Exactly solvable pieces for the SU(6) Heisenberg model on the octahedral lattice

SU(6) spins, each with six colours, sit on the infinite octahedral lattice (corner-sharing octahedra, as the anions of a cubic perovskite). Its 3D cell has three sites (A1 to A3), and A2(−1,0,0) is A2 shifted by (−1,0,0) cells. Each cell's twelve bonds are equivalent, with J = 1: A1–A2, A1–A2(−1,0,0), A1–A2(0,0,1), A1–A2(−1,0,1), A1–A3, A1–A3(−1,0,0), A1–A3(0,1,0), A1–A3(−1,1,0), A2–A3, A2–A3(0,1,0), A2–A3(0,0,−1), A2–A3(0,1,−1).
H = Σ J Pᵢⱼ counts each bond once, and Pᵢⱼ swaps two sites' colours. Bound the ground-state energy per site, e.

Decimal bounds are rounded outwards (lower ones down, upper ones up). Gaps and percentages come from the printed numbers.

Let p be the mean of ⟨P⟩ over the bonds. There are 4 bonds per site, so e = 4p. An operator inequality on a small piece, averaged over its symmetry copies, constrains p in any state. Minimizing e under such constraints gives a lower bound. A piece's sites are numbered as listed. The sum C of all swaps within a set equals Σ (column − row) over the boxes of its Young diagram, which has at most six rows, and subsets' diagrams combine by the Littlewood–Richardson rule. Diagrams are given by row lengths, in the order of the C terms.

Single bonds allow −1 ≤ p ≤ 1, so e ≥ −4, with the optimum p = −1.

Stars.
(a) On the eight-arm star {A1, A2, A3, A2(−1,0,0), A2(0,0,1), A3(−1,0,0), A3(0,1,0), A2(−1,0,1), A3(−1,1,0)}, P₁₂+P₁₃+P₁₄+P₁₅+P₁₆+P₁₇+P₁₈+P₁₉ = C(1…9) − C(2…9) has minimum −5, at [2³,1³] [2³,1,1] (C = −15, −10), [3,2,1⁴] [3,2,1³] (C = −12, −7) and [4,1⁵] [4,1⁴] (C = −9, −4), and next −4. Its eight bonds give 8p ≥ −5, which the last optimum's −8 violates.
By (a), e = (1/2)(8p) ≥ −5/2, now at p = −5/8.

Simplices gain nothing, as p = −5/8 still satisfies the one inequality kept for these pieces: 3p ≥ −3, from equal weights on the triangle {A1, A2, A3}.

Complete multipartite pieces gain nothing, as p = −5/8 still satisfies the one inequality kept for these pieces: 4p ≥ −4, from equal weights on the square {A1, A2, A3, A3(0,1,0)} (opposite corners first).

Pieces with weighted inner bonds gain nothing, as p = −5/8 still satisfies both inequalities kept for these pieces: −3p ≥ −3, from weights 1 (2–3) and −2 (1–2, 1–3) on the triangle {A1, A2, A3}; and 3p ≥ −3, from weights 2 (1–2, 1–3) and −1 (2–3) on the triangle {A1, A2, A3}.

Trial states give upper bounds.
A group of n sites, antisymmetrized in n colours, has P = −1 inside. Between groups of n and m sites with s colours in common, ⟨P⟩ = s/(nm).
Colour {A1, A2, A1(1,0,0), A2(0,0,1), A3(0,1,0)} with 1,2,3,4,5 and {A3} with 6, and repeat by (1,1,0), (1,0,1) and (0,1,1). Then p = (8 × (−1) + 8 × 0 + 8 × 1/5)/24 = −4/15, so e ≤ −16/15 < −1.0666.
Colour {A1, A2, A3, A1(1,0,0), A2(0,0,1), A3(0,1,0)} with 1,2,3,4,5,6, and repeat by (1,1,0), (1,0,1) and (0,1,1). Then p = (12 × (−1) + 12 × 1/6)/24 = −5/12, so e ≤ −5/3 < −1.6666.
Random colours have e = 2/3, and the second state gains 7/3 on that.

Each row keeps the pieces above it, except in the last column. Gaps run from the exact fractions above to the −5/3 of the second state, relative to that gain.
pieces added | inequalities kept for these pieces (the strongest for each left side) | e ≥ | gap | e ≥ from these and single bonds
single bonds | 2 | −4.0000 | 100% | −4.0000
stars | 1 | −2.5000 | 36% | −2.5000
simplices | 1 | −2.5000 | 36% | −4.0000
complete multipartite pieces | 1 | −2.5000 | 36% | −4.0000
pieces with weighted inner bonds | 2 | −2.5000 | 36% | −4.0000

So −2.5000 ≤ e ≤ −1.6666.

With unweighted pieces alone, the bound depends on the number of colours as follows:
colours | inequalities that decide | e ≥
2 | 3p ≥ 0 (triangle) | 0
3 | 8p ≥ −2 (eight-arm star) | −1
4 | 8p ≥ −3 (eight-arm star) | −3/2
5 | 8p ≥ −4 (eight-arm star) | −2
6 | 8p ≥ −5 (eight-arm star) | −5/2
8 | 8p ≥ −7 (eight-arm star) | −7/2